Spin-3/2 Ising model on the square-kagome lattice, with J₁, J₂, h and D

The infinite square-kagome lattice has sites (−1,−1), (1,−1), (−1,1), (1,1) of type A and (3,0), (0,3) of type B, repeated with periods (6,0) and (0,6), with metric R² = x² + y². Each site has a doubled spin S = ±1 or ±3, and H = Σ J SᵢSⱼ + Σ D Sᵢ² − Σ h Sᵢ, counting each pair once, with couplings labelled by symmetry class.

class | R² | example | pairs per site
1 | 4 | (−1,1) to (1,1), A–A | 2/3
2 | 5 | (1,1) to (3,0), A–B | 4/3

Bound the ground-state energy per site, E₀, for (J₁, J₂, h, D) = (−3, −1, 1, 1), (5, 5, 8, 4), (8, −2, 1, −1) and (−8, 3, 24, 3).

With spatial averages M = ⟨S⟩, Q = ⟨S²⟩ and C = ⟨SᵢSⱼ⟩, the energy per site is E = (2/3)J₁C₁ + (4/3)J₂C₂ − (2/3)hM_A − (1/3)hM_B + (2/3)DQ_A + (1/3)DQ_B. An inequality that holds in every state of a small cluster can be averaged over all the cluster's symmetry images. That makes it a linear constraint on these moments in any configuration, periodic or not. Below, a, b, c, … are the values on a cluster's sites, in order, and brackets give the classes of their pairs. Each step adds a constraint that the last optimum violates, and minimizes E again. The steps were picked from a wider search, with the final certificate known.

For (−3, −1, 1, 1), E = −(2/3)M_A − (1/3)M_B + (2/3)Q_A + (1/3)Q_B − 2C₁ − (4/3)C₂. Term by term, E ≥ −32 at the moments (M_A, M_B, Q_A, Q_B, C₁, C₂) = (3, 3, 1, 1, 9, 9).
On the site a (1,1) [type A], ⟨(a−2)²⟩ = 4 − 4M_A + Q_A ≥ 1, as the sum is odd, so L₁ = 3 − 4M_A + Q_A ≥ 0. It was −8 at the last optimum; now linear programming gives E ≥ −92/3 at (1, 3, 1, 1, 9, 9).
On (3,0) [type B], (a−2)² ≥ 1 gives L₂ = 3 − 4M_B + Q_B ≥ 0. It was −8; now E ≥ −30 at (1, 1, 1, 1, 9, 9).
On (−1,1), (1,1) [types AA; in class 1], (b−a+1)² ≥ 1 gives L₃ = Q_A − C₁ ≥ 0. It was −8; now E ≥ −26 at (3, 1, 9, 1, 9, 9).
On (3,0), (1,1) [types BA; in class 2], (b−a−1)² ≥ 1 gives L₄ = −2M_A + 2M_B + Q_A + Q_B − 2C₂ ≥ 0. It was −12; now E ≥ −24 at (3, 3, 9, 9, 9, 9).
The certificate is E + 24 = (1/6)L₂ + (1/2)L₃ + (1/6)L₄ + (1/3)(3 − M_A) + (3/2)(9 − C₁) + (9 − C₂), in which no term is negative. From above, a search of periodic cells suggests S = +3 everywhere. Per cell SᵢSⱼ sums to 36 over 4 and 72 over 8 pairs, which matches the optimum, so E₀ = −24.
Relative to the ordering energy (a uniformly random configuration’s energy minus this one’s), 5 + 24 = 29, the gap went 28%, 23%, 21%, 6.9%, 0, and dropping one constraint reopens it to 9.2% (L₃) or 6.9% (L₄). Dropping just L₂ costs nothing. For general couplings the multipliers are (h + 2D)/18 on L₂, (h + 8D)/18 on L₃, (4D − h)/18 on L₄, (7h − 4D)/9 on (3 − M_A), (−12J₁ − h − 8D)/18 on (9 − C₁) and (h − 12J₂ − 4D)/9 on (9 − C₂). Varying h alone, the proof holds for 4/7 ≤ h ≤ 4.

For (5, 5, 8, 4), E = −(16/3)M_A − (8/3)M_B + (8/3)Q_A + (4/3)Q_B + (10/3)C₁ + (20/3)C₂. With L₁ to L₄, E ≥ −94 at (1, 1, 1, 1, −9, −9).
On the sites of L₄, (a+b−1)² ≥ 1 gives L₅ = −2M_A − 2M_B + Q_A + Q_B + 2C₂ ≥ 0. It was −20; now E ≥ −62 at (3, −3, 9, 9, −9, −9).
On the sites of L₃, (a+b−1)² ≥ 1 gives L₆ = −2M_A + Q_A + C₁ ≥ 0. It was −6; now E ≥ −54 at (0, 0, 9, 9, −9, −9).
On the triangle a (1,−1), b (3,0), c (1,1) [types ABA; ac in class 1; ab, bc in 2], (a+b+c)² ≥ 1 gives L₇ = −1 + 2Q_A + Q_B + 2C₁ + 4C₂ ≥ 0. It was −28; now E ≥ −26 at (3, 1, 9, 9, −3, −5).
On the sites of L₇, (a+b+c−2)² ≥ 1 gives L₈ = 3 − 8M_A − 4M_B + 2Q_A + Q_B + 2C₁ + 4C₂ ≥ 0. It was −24; now E ≥ −10 at (2, −3, 9, 9, −5, −4).
On the sites of L₇, ab + ac + bc ≥ −9 in all 4³ states, so L₉ = 9 + C₁ + 2C₂ ≥ 0. It was −4; now E ≥ −22/3 at (2, −3, 5, 9, −1, −4).
The certificate is E + 22/3 = (2/3)L₇ + (2/3)L₈ + (2/3)L₉. Take S = −3 where x + y ≡ 2, 4 mod 6; S = +3 for 0; otherwise S = +1 (6-site cell). Per cell SᵢSⱼ sums to −36 over 4 and 0 over 8 pairs, and the moments are (0, 1, 9, 1, −9, 0), so E₀ = −22/3.
Relative to the ordering energy, 20 + 22/3 = 82/3, the gap went 317%, 200%, 171%, 68%, 9.8%, 0, and dropping one constraint reopens it to 39% (L₇), 39% (L₈) or 9.8% (L₉).

For (8, −2, 1, −1), E = −(2/3)M_A − (1/3)M_B − (2/3)Q_A − (1/3)Q_B + (16/3)C₁ − (8/3)C₂. With L₁ to L₉, E ≥ −82 at (0, 3, 9, 9, −9, 9).
On the sites of L₄, (b−a+1)² ≥ 1 gives L₁₀ = 2M_A − 2M_B + Q_A + Q_B − 2C₂ ≥ 0. It was −6; now E ≥ −81 at (0, 0, 9, 9, −9, 9).
On the sites of L₇, (3a−b+3c)² ≥ 1 gives L₁₁ = −1 + 18Q_A + Q_B + 18C₁ − 12C₂ ≥ 0. It was −100; now E ≥ −538/9 at (0, 3, 9, 9, −9, 2/3).
On the sites of L₄, −3a + 3b − ab ≥ −9 in all 4² states, so L₁₂ = 9 + 3M_A − 3M_B − C₂ ≥ 0. It was −2/3; now E ≥ −1612/27 at (0, 25/9, 9, 9, −9, 2/3).
On the sites of L₇, (3a−b+3c+2)² ≥ 1 gives L₁₃ = 3 + 24M_A − 4M_B + 18Q_A + Q_B + 18C₁ − 12C₂ ≥ 0. It was −64/9; now E ≥ −532/9 at (8/27, 25/9, 9, 9, −227/27, 14/9).
On the sites of L₃, −3a − 3b + ab ≥ −9 in all 4² states, so L₁₄ = 9 − 6M_A + C₁ ≥ 0. It was −32/27, but (0, 1, 9, 9, −9, 2/3) still reaches −532/9.
On the sites of L₇, −ab + ac − bc ≥ −9 in all 4³ states, so L₁₅ = 9 + C₁ − 2C₂ ≥ 0. It was −4/3; now E ≥ −58 at (0, 3, 9, 9, −9, 0).
The certificate is E + 58 = (1/9)L₁₄ + (4/3)L₁₅ + (1/3)(3 − M_B) + (2/3)(9 − Q_A) + (1/3)(9 − Q_B) + (35/9)(9 + C₁). Take S = −3 where x + y ≡ 1, 2 mod 3; otherwise S = +3 (6-site cell). Per cell SᵢSⱼ sums to −36 over 4 and 0 over 8 pairs, which matches the optimum, so E₀ = −58.
Relative to the ordering energy, −5 + 58 = 53, the gap went 45%, 43%, 3.4%, 3.2%, 2.1%, 2.1%, 0, and dropping one constraint reopens it to 2.1% (L₁₅). Dropping just L₁₄ costs nothing. As M_A = −(1/6)L₁₄ + (1/6)(9 + C₁), any configuration within ε of E₀ has −(3/2)ε ≤ M_A ≤ (3/70)ε.

For (−8, 3, 24, 3), E = −16M_A − 8M_B + 2Q_A + Q_B − (16/3)C₁ + 4C₂. With L₁ to L₁₅, E ≥ −105 at (3, 3, 9, 9, 9, −3).
On the sites of L₄, (a+2b−4)² ≥ 1 gives L₁₆ = 15 − 16M_A − 8M_B + 4Q_A + Q_B + 4C₂ ≥ 0. It was −24; now E ≥ −81 at (3, 3, 9, 9, 9, 3).
The certificate is E + 81 = L₁₆ + 2(9 − Q_A) + (16/3)(9 − C₁). Take S = +3 on type A and S = −3 on type B. Per cell SᵢSⱼ sums to 36 over 4 and −72 over 8 pairs, and the moments are (3, −3, 9, 9, 9, −9), so E₀ = −81.
Relative to the ordering energy, 15 + 81 = 96, the gap went 25%, 0, and dropping one constraint reopens it to 25% (L₁₆). In this structure (0,3) and (3,0) and their periodic copies can each change at no cost, and no two share a term, so the residual entropy is at least (1/3) ln 2 per site.

The searches whose results were kept took 0.1 s.